Quantum Max Cut on a graph with 6 vertices and 6 edges

On 6 qubits, hᵢⱼ = (1 − SWAPᵢⱼ)/2 projects on a singlet. Bound the top eigenvalue λ of Σ hᵢⱼ over the 6 edges 1–2, 2–3, 3–4, 4–5, 4–6, 5–6.

Bounds are rounded outwards (lower ones down, upper ones up). Percentages come from the printed bounds, and the share of λ that the matching achieves is rounded down.

Any state's score bounds λ from below. A maximum cut, {1,3,5,6} | {2,4}, misses 5–6, and scores 5/2 as a product state. Singlets on the matching 1–2, 3–4, 5–6 leave 1/4 on the other edges, and score 3 + 3/4 = 3.75.

From above, a star of d edges has Σh ≤ (d+1)/2, so the positive parts of 2⟨h⟩ − 1 form a fractional matching. Its dual, yᵢ + yⱼ ≥ 1 with y = 1/2 on every vertex, gives λ ≤ (6 + 3)/2 = 4.5.

Squares of Hermitian operators are nonnegative, and expand by h² = h and {hᵢⱼ, hᵢₖ} = (hᵢⱼ + hᵢₖ − hⱼₖ)/2.
  (6 − 5h₁₂ − 2h₂₃)² = 36 − 30h₁₂ − 15h₂₃ − 5h₁₃, weight 1
  (6 − 2h₂₃ − 5h₃₄)² = 36 − 15h₂₃ − 30h₃₄ − 5h₂₄, weight 1
  (3 − 2(h₄₅ + h₄₆ + h₅₆))² = 9 − 6(h₄₅ + h₄₆ + h₅₆), weight 5
The weighted sum is ≥ 0, with constant 36 + 36 + 5×9 = 117. Dropping non-edges, each coefficient of −h should reach 30:
  1–2: 30
  2–3: 2×15 = 30
  3–4: 30
  4–5, 4–6: 5×6 = 30
  5–6: 5×6 = 30
So λ ≤ 117/30 = 3.9.

Diagonalization certifies 3.86602 ≤ λ ≤ 3.86603. Measured from the lower end, the stars are 16% off and these squares 0.88%. At level k of a hierarchy, a semidefinite program finds the best sum of squares of degree-k polynomials in Paulis or swaps:
  Pauli level 1 (11 moments): λ ≤ 4.8751, 26% off
  swap level 1 (38 moments): λ ≤ 3.86603, <0.001% off
  Pauli level 2 (38 moments): λ ≤ 3.86603, <0.001% off
  swap level 2 (47 moments, 0.1 s): λ ≤ 3.86603, <0.001% off

Total spin 3 scores 0. For each lower total spin S, the top eigenvalue, and its bound from swap level 1 with ⟨hS²⟩ = S(S+1)⟨h⟩ imposed:
  S = 2, irrep [5,1], dimension 6 − 1 = 5: x/2 ≈ 2.107, where x³ − 6x² + 8x − 2 = 0; bound 2.108
  S = 1, irrep [4,2], dimension 15 − 6 = 9: 3.438; bound 3.466
  S = 0, irrep [3,3], dimension 20 − 15 = 5: x/2 ≈ 3.866, where x² − 12x + 33 = 0; bound 3.867
Only S = 0 has a bound reaching λ.

By the printed squares alone, the matching achieves 3.75/3.9 ≥ 96.1% of λ.